How a Zeeman field on C4 polarizes the rest of furfural

Furfural, C₅H₄O₂, has the SMILES O=Cc1ccco1, whose order numbers its heavy atoms. It is held planar, with these (y, z) in Å: O1 (0.30, 2.90), C2 (−0.52, 2.00), C3 (−0.17, 0.59), C4 (1.03, −0.08), C5 (0.72, −1.47), C6 (−0.64, −1.55), O7 (−1.20, −0.32). Hydrogens lie on the outer bisectors, with C–H = 1.09 Å. Ĥ is the Coulomb Hamiltonian of 8 π electrons (42 more are frozen) in 7 orbitals: π₁² π₂² π₃² π₄² of Hartree–Fock (RHF) in cc-pVDZ, and the 3 virtual π combinations closest to the STO-3G space. Its rounded integrals define a finite-basis problem, not the continuum one. Energies are in Eh, with totals counted from E(RHF) = −341.377 Eh. The Fock levels are π₁ −0.659 (58% on O7), π₂ −0.530 (55% on O1), π₃ −0.415 (36% on C5), π₄ −0.335 (35% on C3), π₅ 0.156 (25% on C2), π₆ 0.291 (33% on C5) and π₇ 0.376 (28% each on C3 and C4). Percentages are uncertified weights of orbitals on atoms and, below, of vectors in excitations i → a of the RHF determinant (only the largest are listed).

ψ is the lowest of 490 ¹A′ states (in Cs), with energy E₀. Let O_b be the π spin S_z on atom b, in Löwdin-orthogonalized projections of the valence STO-3G functions. Adding −εO_a to Ĥ, where a is C4, changes ⟨O_b⟩ by εR_b to first order. Bound R_b, first when b is O1. Bounds are rounded outwards. Widths are taken from the printed bounds; other table entries, intermediate steps and diagnostics use unrounded values.

As an exception, the self-response's ratio to the uncoupled one comes from the printed numbers. Its range is rounded outwards.

R_b = 2⟨f|K⁻¹|g⟩, where K = Ĥ − E₀, and f and g are O_aψ and O_bψ, both triplets. An untimed diagonalization, then verified, supplies ψ and the gap in K ⪰ Δ for each symmetry in which f has a part:
symmetry | states | lowest state | Δ | f consists of | ‖f‖ | ‖g‖ | ⟨f, g⟩
³A′ | 588 | 71% π₄ → π₅ | 0.173 | 31% π₃ → π₇ and 23% π₃ → π₅ | 0.4001 | 0.3954 | −0.0138

For any x and y, with residuals r = f − Kx and s = g − Ky, J = ⟨f, y⟩ + ⟨x, s⟩ is off by ⟨r|K⁻¹|s⟩. As ‖2K⁻¹ − 1/Δ‖ ≤ 1/Δ, R_b lies in 2J + (⟨r, s⟩ ± ‖r‖‖s‖)/Δ (Barnsley–Robinson). With x = y = 0 this is (−0.01377 ± 0.4001×0.3954)/0.173 ≈ [−1.00, 0.84]. Taking x = f/ω, with f's mean excitation energy ω = 0.280, and y likewise, gives −0.2109 + (−0.005822 ± 0.1753×0.1054)/0.173 ≈ [−0.36, −0.13]. Later rows make J stationary in larger spaces: the span of O_cψ over all atoms c, or excitations of the determinant. Widths are relative to the uncertified R_b = −0.269.
x and y | dimension | ms | 2J | centre shift | ± | R_b | relative width | R_a
x = y = 0 | 0 | 3 | 0 | −0.08 | 0.915 | [−1.00, 0.84] | 684% | [0.00, 1.86]
x ∝ f, y ∝ g | 1 | 5 | −0.211 | −0.034 | 0.107 | [−0.36, −0.13] | 86% | [1.14, 1.50]
span of all O_cψ | 6 | 5 | −0.255 | −0.024 | 0.065 | [−0.35, −0.21] | 52% | [1.23, 1.52]
singles | 12 | 8 | −0.177 | −0.196 | 0.828 | [−1.20, 0.46] | 617% | [0.94, 2.69]
up to doubles | 96 | 9 | −0.186 | −0.197 | 0.793 | [−1.18, 0.41] | 591% | [1.01, 2.66]
up to triples | 312 | 11 | −0.265 | −0.018 | 0.064 | [−0.35, −0.21] | 52% | [1.29, 1.46]
up to quadruples | 510 | 20 | −0.2666 | −0.013 | 0.0419 | [−0.322, −0.237] | 32% | [1.305, 1.405]
up to quintuples | 582 | 24 | −0.2689878 | −0.0000131 | 0.0000187 | [−0.269020, −0.268982] | 0.014% | [1.314272, 1.314369]

The 6 vectors made from the correlated ψ give an interval 11 times narrower than the 96 excitations of the determinant.

For all atoms, beside the uncertified sum over uncoupled RHF orbitals:
b | bonds from C4 | ⟨f, g⟩ | uncoupled | x ∝ f, y ∝ g | span of all O_cψ | up to quintuples | first of all the trial spaces to fix the sign
C4 | 0 | 0.1601 | 0.371 | [1.14, 1.50] | [1.23, 1.52] | [1.314272, 1.314369] | x ∝ f, y ∝ g
C3 | 1 | −0.1091 | −0.222 | [−1.18, −0.75] | [−1.21, −0.89] | [−0.99321, −0.99305] | x ∝ f, y ∝ g
C5 | 1 | −0.0451 | −0.074 | [−0.48, −0.19] | [−0.48, −0.25] | [−0.327845, −0.327761] | x ∝ f, y ∝ g
C2 | 2 | 0.0042 | −0.008 | [−0.07, 0.26] | [0.04, 0.19] | [0.110331, 0.110363] | span of all O_cψ
C6 | 2 | 0.0145 | 0.007 | [0.07, 0.47] | [0.18, 0.51] | [0.29962, 0.29979] | x ∝ f, y ∝ g
O7 | 2 | −0.0108 | −0.039 | [−0.20, −0.05] | [−0.20, −0.08] | [−0.13450, −0.13438] | x ∝ f, y ∝ g
O1 | 3 | −0.0138 | −0.034 | [−0.36, −0.13] | [−0.35, −0.21] | [−0.269020, −0.268982] | x ∝ f, y ∝ g

Alternation of the sign with the number of bonds provably fails at O7. The uncoupled estimate has the wrong sign at C2. By the best bounds on R_a, the self-response is 3.54 to 3.55 times the uncoupled one.